Casimir inequalities for the spin-½ Heisenberg chain of corner-sharing octahedra

Each cell n ∈ ℤ has spins aₙ, bₙ, cₙ, dₙ and fₙ of length ½ (ħ = 1), and

H = Σₙ [2 (aₙ·bₙ + aₙ·cₙ + aₙ·dₙ + aₙ·fₙ + bₙ·aₙ₊₁ + cₙ·aₙ₊₁ + dₙ·aₙ₊₁ + fₙ·aₙ₊₁) + bₙ·cₙ + bₙ·dₙ + cₙ·fₙ + dₙ·fₙ].

Bound the ground-state energy per cell, e, in exact rationals by adding angular momenta.

Bounds and percentage ranges are rounded outwards (lower ends down, upper ends up), but a fraction's decimal after ≈ is rounded to the nearest. The gap and percentages come from the printed bounds.

Averaged over n, let x = ⟨aₙ·bₙ + aₙ·cₙ + aₙ·dₙ + aₙ·fₙ + bₙ·aₙ₊₁ + cₙ·aₙ₊₁ + dₙ·aₙ₊₁ + fₙ·aₙ₊₁⟩/8 and y = ⟨bₙ·cₙ + bₙ·dₙ + cₙ·fₙ + dₙ·fₙ⟩/4, so that e = 16x + 4y. A block here is two groups of spins, with one coupling inside each and one between them. The pairs in a group of total length A add up to [A(A + 1) − Σs(s + 1)]/2, and groups of lengths A ≥ B have a scalar product in [−B(A + 1), AB]. A block's lowest level, averaged over its images under the lattice's symmetries, is a linear inequality on the means, and a linear program combines these.

Single bonds give x ≥ −3/4 and y ≥ −3/4, so e ≥ −12 − 3 = −15.

Blocks of three spins:
- a₁·(b₁ + c₁) ≥ −½×(1 + 1), so x ≥ −1/2 (the last optimum had −3/4).
- (a₁ + b₁ + c₁)² ≥ 3/4 (spin ½ or more) puts its three pairs' sum at or above (3/4 − 3×3/4)/2, so 2x + y ≥ −3/4 (was −9/4).
Then e = 8x + 4(2x + y) ≥ −4 − 3 = −7. An optimal point is x = −1/2, y = 1/4.

Blocks of four spins:
- a₁·(b₁ + c₁ + d₁) ≥ −½×(3/2 + 1), so x ≥ −5/12 (was −1/2).
Then e = 8x + 4(2x + y) ≥ −10/3 − 3 = −19/3 ≈ −6.3333. An optimal point is x = −5/12, y = 1/12.

Blocks of five spins:
- a₁·(b₁ + c₁ + d₁ + f₁) ≥ −½×(2 + 1), so x ≥ −3/8 (was −5/12).
Then e = 8x + 4(2x + y) ≥ −3 − 3 = −6. An optimal point is x = −3/8, y = 0.

Blocks of six spins:
- a₂·(b₁ + c₁ + d₁ + f₁ + b₂) ≥ −½×(5/2 + 1), so x ≥ −7/20 (was −3/8).
Then e = 8x + 4(2x + y) ≥ −14/5 − 3 = −29/5 = −5.8. An optimal point is x = −7/20, y = −1/20.

Bring in the uncoupled p = ⟨bₙ·fₙ + cₙ·dₙ⟩/2, which must cancel in the end:
- With b₁ + c₁ + d₁ + f₁ of length 0, 1 or 2, 4 a₁·(b₁ + c₁ + d₁ + f₁) + b₁·c₁ + b₁·d₁ + b₁·f₁ + c₁·d₁ + c₁·f₁ + d₁·f₁ is at least 0 − 3/2 = −3/2, −4 − 1/2 = −9/2 or −6 + 3/2 = −9/2, so 8x + 2y + p ≥ −9/4.
- c₁·d₁ ≤ ½×½, so p ≤ 1/4.
Then e = 2(8x + 2y + p) − 2p ≥ −9/2 − 1/2 = −5. An optimal point is x = −1/4, y = −1/4, p = 1/4.

Bring in the uncoupled q = ⟨bₙ·fₙ₊₁ + cₙ·dₙ₊₁ + dₙ·cₙ₊₁ + fₙ·bₙ₊₁⟩/4, r = ⟨bₙ·cₙ₊₁ + bₙ·dₙ₊₁ + cₙ·bₙ₊₁ + cₙ·fₙ₊₁ + dₙ·bₙ₊₁ + dₙ·fₙ₊₁ + fₙ·cₙ₊₁ + fₙ·dₙ₊₁⟩/8 and t = ⟨bₙ·bₙ₊₁ + cₙ·cₙ₊₁ + dₙ·dₙ₊₁ + fₙ·fₙ₊₁⟩/4, which must cancel in the end:
- With b₁ + c₁ + d₁ + f₁ + b₂ of length ½, 3/2 or 5/2, 3 a₂·(b₁ + c₁ + d₁ + f₁ + b₂) + b₁·c₁ + b₁·d₁ + b₁·f₁ + b₁·b₂ + c₁·d₁ + c₁·f₁ + c₁·b₂ + d₁·f₁ + d₁·b₂ + f₁·b₂ is at least −9/4 − 3/2 = −15/4, −15/4 + 0 = −15/4 or −21/4 + 5/2 = −11/4, so 15x + 4y + 2p + q + 2r + t ≥ −15/4.
- With b₁ + c₁ + d₁ + f₁ + b₂ of length ½, 3/2 or 5/2, 5 a₂·(b₁ + c₁ + d₁ + f₁ + b₂) + b₁·c₁ + b₁·d₁ + b₁·f₁ + b₁·b₂ + c₁·d₁ + c₁·f₁ + c₁·b₂ + d₁·f₁ + d₁·b₂ + f₁·b₂ is at least −15/4 − 3/2 = −21/4, −25/4 + 0 = −25/4 or −35/4 + 5/2 = −25/4, so 25x + 4y + 2p + q + 2r + t ≥ −25/4.
- With b₁ + c₁ + d₁ + f₁ and b₂ + c₂ of lengths (0, 0), (0, 1), (1, 0), (1, 1), (2, 0) or (2, 1), −2 (b₂ + c₂)·(b₁ + c₁ + d₁ + f₁) + b₁·c₁ + b₁·d₁ + b₁·f₁ + c₁·d₁ + c₁·f₁ + d₁·f₁ + b₂·c₂ is at least −9/4, −5/4, −5/4, −9/4, 3/4 or −9/4, so 5y + 2p − 4q − 8r − 4t ≥ −9/4.
Then e = (32/105)(15x + 4y + 2p + q + 2r + t) + (16/35)(25x + 4y + 2p + q + 2r + t) + (4/21)(5y + 2p − 4q − 8r − 4t) − (40/21)p ≥ −8/7 − 20/7 − 3/7 − 10/21 = −103/21 ≈ −4.9048. An optimal point is x = −1/4, y = −19/84, p = 1/4, q = 1/84, r = 43/252, t = 13/252.

All two-group blocks of up to six among nine consecutive spins (ordered a₁, b₁, c₁, d₁, f₁, a₂, …), with 10 unknowns, stay at −103/21. The uncoupled p, q, r and t were picked with hindsight, by trying subsets of the means in this program's certificate.

From above, take products of blocks in which two groups at full length are coupled to their least total spin. The projection theorem gives the moments, and a bond between blocks has their product. Periods of 1 and 2 cells were searched.
- Single spins, repeated every cell: point a₁ up and b₁, c₁, d₁, f₁ down. Then x = −1/4 and y = 1/4, so e ≤ −3.
- Pairs: nothing lower was found.
- Up to four spins, repeated every two cells: couple a₁ + a₂ (spin 1) with b₁ + c₁ (spin 1) to a singlet, so that, for example, ⟨a₁·b₁⟩ = −1/2; likewise b₂ + f₂ with c₂ + d₂; couple d₁ with f₁ to a singlet, so that ⟨d₁·f₁⟩ = −3/4. Then x = (−4×1/2 + 12×0)/16 = −1/8 and y = (1/4 − 4×1/2 − 3/4 + 2×0)/8 = −5/16, so e ≤ −13/4 = −3.25.

Numerically, weighted clusters of 13 spins certify e ≥ −3.998 (5 s for the best cluster tried), and a matrix-product state of bond dimension 32 certifies e ≤ −3.948 (1 s). The gap between the rational bounds −103/21 and −13/4 is 1.65, about 42% of |e| ≈ 3.948. By the numerical bounds, the rational lower bound's own error is 54 to 58% of that gap.

The matrix-product state has x = −0.3093, y = 0.2500, p = 0.2500, q = 0.2385, r = 0.2385 and t = 0.2385 (uncertified). Its excess over −103/21 is the sum of each inequality's slack times its multiplier:

inequality | slack | multiplier | product
15x + 4y + 2p + q + 2r + t ≥ −15/4 | 1.5645 | 32/105 | 0.4768
25x + 4y + 2p + q + 2r + t ≥ −25/4 | 0.9715 | 16/35 | 0.4441
5y + 2p − 4q − 8r − 4t ≥ −9/4 | 0.1840 | 4/21 | 0.0350
p ≤ 1/4 | 0.0000 | 40/21 | 0.0000

These products, from the rounded means, add up to 0.9559.

With coupling J on the y bonds, e = 16x + 4Jy. Keep to coupled pairs. Other blocks then matter too:
- b₁·(c₁ + d₁) ≥ −½×(1 + 1), so y ≥ −1/2.

J | optimal x, y | e ≥
0 to 2 | −7/20, −1/20 | −28/5 − (1/5)J
2 to 8 | −1/8, −1/2 | −2 − 2J